One electron on the bare nuclei of C₂H₅NSi (SMILES N#CC[SiH3])

The 9 nuclei of C₂H₅NSi are fixed by this idealized Z-matrix, in bohr and degrees:
N1
C2 N1 2.2
C3 C2 2.75 N1 180
Si4 C3 3.5 C2 112
H5 C3 2.05 C2 109 Si4 120
H6 C3 2.05 C2 109 Si4 −120
H7 Si4 2.8 C3 110 C2 180
H8 Si4 2.8 C3 111 C2 −60
H9 Si4 2.8 C3 111 C2 60
One nonrelativistic electron in ℝ³ has H = −½Δ − Σ Zᵢ/rᵢ in atomic units. We enclose the deepest levels of this ion, C₂H₅NSi³⁷⁺.

Bounds are rounded outwards (lower ones down, upper ones up). Percentages come from the printed numbers.

Near a nucleus Z, the other 8 attract by Φ + U₁ + U₂ + …, where the multipole Uₗ has the angular mean square (Mₗrˡ)²/(2l+1), so M₁ is the field. Its 1s level should be near e = −Z²/2 − Φ. Distances are shown rounded, but all sums use them unrounded.
Si4: Φ = 7/7.05 + 6/5.20 + 6/3.5 + 2×1/4.58 + 3×1/2.8 ≈ 5.369, so e ≈ −103.369. The fields, 0.49 from C3, 0.22 from C2, 0.14 from N1, 0.13 from H7 and 4 more, combine to M₁ = 0.763; M₂ = 0.153 and M₃ = 0.073.

Cutting space into disjoint balls and their exterior, with Neumann conditions, lowers every level. For a nucleus alone in a ball of radius d, the slopes of hydrogen's regular s and p solutions at Zd give floors, in units of Z²: Si (d = 1) has its first two levels above −0.501×196 and −0.127×196; N (d = 0.7) has no level under −0.508×49; C (d = 0.7) has no level under −0.522×36; H (d = 0.6) has no level under −2.557. In N1's ball the others attract by at most Σ Z/(distance − 0.7) ≈ 6/1.5 + 6/4.25 + 14/6.35 + 2×1/5.24 + 1/8.89 + 2×1/6.80, which rounds up to 8.5. The exterior's potential is harmonic, so it is lowest on some ball's surface. For each ball, here are that attraction, the floors under its first two levels, and the floor under the potential on its surface.
ball | others | first | second | surface
N1 | 8.5 | −33.4 | – | −18.5
C2 | 11.9 | −30.7 | – | −20.5
C3 | 11.8 | −30.6 | – | −20.4
Si4 | 7.3 | −105.5 | −32.2 | −21.3
H5 (the worst H) | 11.7 | −14.3 | – | −13.4
So at most one level lies under ρ = −33.4, set by N1's first level, and the ground energy is at least −105.5, against −722 for the united atom. The balls tried give no ρ a full hartree above the 1s levels of C and N, so those aren't enclosed.

With that count, Temple's lower bound lies about σ²/(−33.4 − e) under the energy of a trial function with variance σ². A plain 1s has σ² ≈ M₁²/Z² + 9M₂²/2Z⁴ + 45M₃²/Z⁶. The factor 1 + Σ Uₗ(1/(lZ²) + r/((l+1)Z)), over l ≤ L, cancels those multipoles and gains about 9M₁²/4Z⁴ + 15M₂²/2Z⁶ + 525M₃²/8Z⁸.
Si4: σ² ≈ 0.763²/196 + 0.153²/8537 + 0.073²/167323 ≈ 0.0030, and with every remainder bounded it is at most 0.0030, costing 0.0030/70.0 = 4.3×10⁻⁵. Polarizing gains 3.4×10⁻⁵ + 2.3×10⁻⁸ + 2.4×10⁻¹⁰, and leaves σ² ≤ 3.0×10⁻⁶, 4.2×10⁻⁸, 8.6×10⁻⁹ for L = 1, 2, 3.

Temple's and Ritz's bounds take 90 ms of interval arithmetic. The table has the level's enclosure without polarization, its widths before rounding as L grows, and the best enclosure.
level | near | L=0 | widths at L=1, 2, 3 | best | width/Φ
1 | Si4 | [−103.369073, −103.369029] | 4×10⁻⁸, 6×10⁻¹⁰, 1×10⁻¹⁰ | [−103.369064027, −103.369064026] | 2×10⁻⁸%

To more digits Si4's e is in [−103.3690300, −103.3690299], so level 1 lies between 3.40×10⁻⁵ and 3.42×10⁻⁵ below it. The balls' −105.5 was 2.1% too low.